The one-dimensional soft-Coulomb model of He₃²⁺

Four electrons on a continuous line repel by w(r) = 1/√(r² + 1), in atomic units. Fixed nuclei of charges 2, 2 and 2 at x = −4, 0 and 4 attract each with v(x) = −2/√((x + 4)² + 1) − 2/√(x² + 1) − 2/√((x − 4)² + 1). E is the lowest singlet, and E′ the lowest triplet. Nuclear repulsion is not included.

Bounds, including those on v and orbital energies, are rounded outwards (lower ones down, upper ones up). Gaps come from the printed numbers.

Cutting the line at ±11 with Neumann conditions can only lower E, and v ≥ −0.597 outside. With one, two, three or four electrons out there, their repulsion dropped and the rest bounded as below, the energy is at least −6.345 − 0.597 = −6.942, −4.543 − 2 × 0.597 = −5.737, −2.507 − 3 × 0.597 = −4.298 or −4 × 0.597 = −2.388. So a lower bound for |x| < 11 holds on the whole line, up to −6.942.

At the nuclei, v(0) = −2/√17 − 2 − 2/√17 = −2.970 and v(4) = −2/√65 − 2/√17 − 2 = −2.733. Inside the cuts, orbitals 1 to 6 have energies of at least −2.507, −2.278, −2.235, −1.816, −1.533, −1.268. Dropping w gives E ≥ −2 × 2.507 − 2 × 2.278 = −9.570.

A preliminary trial state gives E ≤ −7.58. Bazley's inequality w ≥ P[P(w + c)⁻¹P]⁻¹P − c holds for any projection P and shift c > 0. If P keeps the orbital products with energy under the cutoff −7.58 + 6c, all others stay at or above −7.58, and a finite matrix gives the bound. Projected singly, the pairs in the orbitals (1,1,2,2), even or odd under exchange, would trade means for harmonic means:
pair | number | ⟨w⟩ | 1/⟨1/(w + 0.02)⟩ − 0.02
(1,1) even | 1 | 0.684 | 0.574
(1,2) odd | 3 | 0.323 − 0.040 ≈ 0.283 | 0.250
(1,2) even | 1 | 0.323 + 0.040 ≈ 0.363 | 0.296
(2,2) even | 1 | 0.431 | 0.239
First order is about −9.570 + 0.684 + 3 × 0.283 + 0.363 + 0.431 ≈ −7.243. The cutoff −7.46 keeps 111 singlets and gives −7.605. The best trial state's main configurations in the first eight orbitals have these uncertified weights.
orbitals | energy | in that matrix's lowest state | in the best trial state
(1,1,2,2) | −2 × 2.507 − 2 × 2.278 = −9.570 | 0.5332 | 0.5310
(1,1,3,3) | −2 × 2.507 − 2 × 2.235 = −9.484 | 0.2677 | 0.2619
(1,2,2,3) | −2.507 − 2 × 2.278 − 2.235 = −9.298 | 0.0889 | 0.0926
(1,1,2,4) | −2 × 2.507 − 2.278 − 1.816 = −9.108 | 0.0601 | 0.0584
(1,1,3,5) | −2 × 2.507 − 2.235 − 1.533 = −8.782 | 0.0221 | 0.0224
(1,1,2,6) | −2 × 2.507 − 2.278 − 1.268 = −8.560 | 0.0084 | 0.0086
(2,3,3,4) | −2.278 − 2 × 2.235 − 1.816 = −8.564 | 0.0041 | 0.0044
all others | – | 0.0155 | 0.0207

Rayleigh–Ritz with walls at ±11 gives upper bounds, and gaps are relative to w's effect, 1.98.
c | cutoff | Neumann states | lower | upper | gap | time
0.02 | −7.46 | 111 | −7.605 | −7.589 | 0.81% | 0.16 s
0.15 | −6.68 | 288 | −7.5978 | −7.5921 | 0.29% | 0.23 s
0.3 | −5.78 | 717 | −7.5952 | −7.5928 | 0.12% | 0.66 s
So −7.5952 ≤ E ≤ −7.5928. Removing electrons in turn (the least spin is lowest, by Lieb–Mattis) leaves He₃³⁺ in [−6.34410, −6.34404], costing 1.24870 to 1.25116, then He₃⁴⁺ in [−4.54238, −4.54236], costing 1.80166 to 1.80174, then He₃⁵⁺ in [−2.50683, −2.50682], costing 2.03553 to 2.03556.

The same method encloses the other state.
state | bound without w (inside the cuts) | main orbitals and weight | lower | upper | minus E
lowest triplet | −9.527 | (1,1,2,3), 84% | −7.5843 | −7.5818 | [0.0085, 0.0134]

Moving the three nuclei gives:
spacings | nuclear repulsion | that plus E | E′ − E (≥ 0 by Lieb–Mattis)
3, 3 | 8w(3) + 4w(6) = 3.1874 | [−5.2279, −5.2254] | [0.0901, 0.0954]
3.5, 3.5 | 8w(3.5) + 4w(7) = 2.7635 | [−5.1849, −5.1826] | [0.0322, 0.0391]
4, 4 | 8w(4) + 4w(8) = 2.43642 | [−5.1588, −5.1563] | [0.0085, 0.0134]
4.5, 4.5 | 8w(4.5) + 4w(9) = 2.1772 | [−5.1486, −5.1441] | [0, 0.0073]
5.5, 5.5 | 8w(5.5) + 4w(11) = 1.7932 | [−5.1440, −5.1388] | [0, 0.0053]
The total rises at each step outwards.